Is there a gap in a four-state chain with the moves 02 ↔ 20, 03 ↔ 23 and 21 ↔ 22?

Each site of an infinite chain has the states |0⟩, |1⟩, |2⟩, |3⟩, and H = Σhᵢ, where hᵢ acts on 2 consecutive sites as P₁ + P₂ + P₃ + P₄, with orthogonal projectors on
P₁: |02⟩ − 2|20⟩
P₂: |03⟩ − |23⟩
P₃: 3|21⟩ − 2|22⟩
P₄: the span of |01⟩, |10⟩, |12⟩
Bound Δ, the infimum of the positive spectrum over all finite defects and domain walls between zero-energy states.

All bounds are rounded outwards (lower ones down, upper ones up). The percentage width comes from the printed bounds.

The moves conserve the count N(3). Up to period 3, the repeating patterns on which no term acts are 0, 1, 3, 13, 113 and 133.

Upper bounds. H maps a finite defect in such patterns only to other shapes and positions of it, and any positive level among these is at least Δ (z is the Bloch phase per step, tried at ±1). A search of hundreds of defects for low levels gave these examples:
- …111 0 333… and …111 2 333… form a closed class, which stays in place. On it 2H = [[3,−1], [−1,3]]. Here the lowest level is 1.
- …000 2 000… only hops, in steps of 1. On it 5H = 5 − 2z − 2z⁻¹. At z = 1 this is 1/5.
- …333 000 333… belongs to a closed class of 14 shapes, which stays in place. Here the lowest level is at most 0.00465907.

On 3 sites, h₁+h₂ splits the strings on which it acts into connected classes:
001 (and 8 more with this spectrum): 1
002 020 200: [[1,−2,0], [−2,5,−2], [0,−2,4]]/5, eigenvalues 0, 3/5, 7/5
003 023 203 213 223: [[65,−65,0,0,0], [−65,91,−52,0,0], [0,−52,169,0,−65], [0,0,0,90,−60], [0,0,−65,−60,105]]/130, characteristic polynomial x(130x⁴ − 520x³ + 695x² − 350x + 47), eigenvalues 0, 0.207, 0.844, 1.16, 1.79
010 (and 2 more with this spectrum): 2
021 022 201 202 210 220: [[58,−30,−26,0,0,0], [−30,33,0,−26,0,0], [−26,0,117,0,0,0], [0,−26,0,65,0,−26], [0,0,0,0,110,−30], [0,0,0,−26,−30,72]]/65, characteristic polynomial (5x − 3)(x − 1)(5x − 7)(x − 2)(65x² − 130x + 4), eigenvalues (65 − √3965)/65, 3/5, 1, 7/5, …
030 230 (and 6 more with this spectrum): [[1,−1], [−1,1]]/2, eigenvalues 0, 1
102 120 (and 2 more with this spectrum): [[6,−2], [−2,9]]/5, eigenvalues 1, 2
211 212 221 222: [[9,0,−6,0], [0,22,0,−6], [−6,0,13,−6], [0,−6,−6,8]]/13, characteristic polynomial 2197x⁴ − 8788x³ + 10985x² − 4394x + 324, eigenvalues 0.0944, 0.576, 1.42, 1.91

Lower bounds. Let εₘ be the least nonzero level of m consecutive terms with open ends. Terms more than 1 apart commute, so their products are ≥ 0, and ‖h‖ ≤ 1. Squaring the block and adding its translates, as Knabe did, then gives Δ ≥ (mεₘ − 1)/(m − 1), which no length below makes positive. More flexibly, a semidefinite program makes Σᵢⱼhᵢhⱼ/(m − |i − j|) − γΣhᵢ/m + Y⊗1 − 1⊗Y ≥ 0 on the block, where Y acts on the excited states of m − 1 terms, within each class of strings that they connect. Over all translates Y cancels and only distant products are missing, so H² ≥ γH and Δ ≥ γ.
m | largest matrix | εₘ ≥ | in the class of | unknowns in Y | γ | seconds
2 | 6 | 0.0312 | 021 | 6 | fails (≈ −0.37) | 0.03
3 | 16 | 0.00465 | 0003 | 72 | fails (≈ −0.0023) | 0.08
4 | 41 | 0.00465 | 00030 | 620 | 0.00436 | 1
5 | 122 | 0.00465 | 000300 | 5246 | 0.00465905 | 24

What mattered at m = 4. Each version of that inequality is limited by a worst block state (uncertified), whose products at distance 0, 1, … add up to about the best γ, in units of its energy. With Y = 0 it has 34, 49, 16, 1% of its energy on successive terms (averaged over degenerate states), whereas Y forces equal shares.
version | % of its energy in the leading parts of h | products by distance | γ
Y = 0 | P₁: 42, P₄: 33, P₃: 18, P₂: 7 | 1.000, −1.331, 0.007, ≈0 | none
no products beyond distance 1 | P₁: 47, P₄: 30, P₃: 17, P₂: 6 | 1.000, −1.077 | none
full | P₁: 46, P₄: 27, P₃: 18, P₂: 9 | 1.0000, −1.0454, 0.0479, 0.0019 | 0.00436

So 0.00465905 ≤ Δ ≤ 0.00465907, a width of under 0.001% of the upper bound.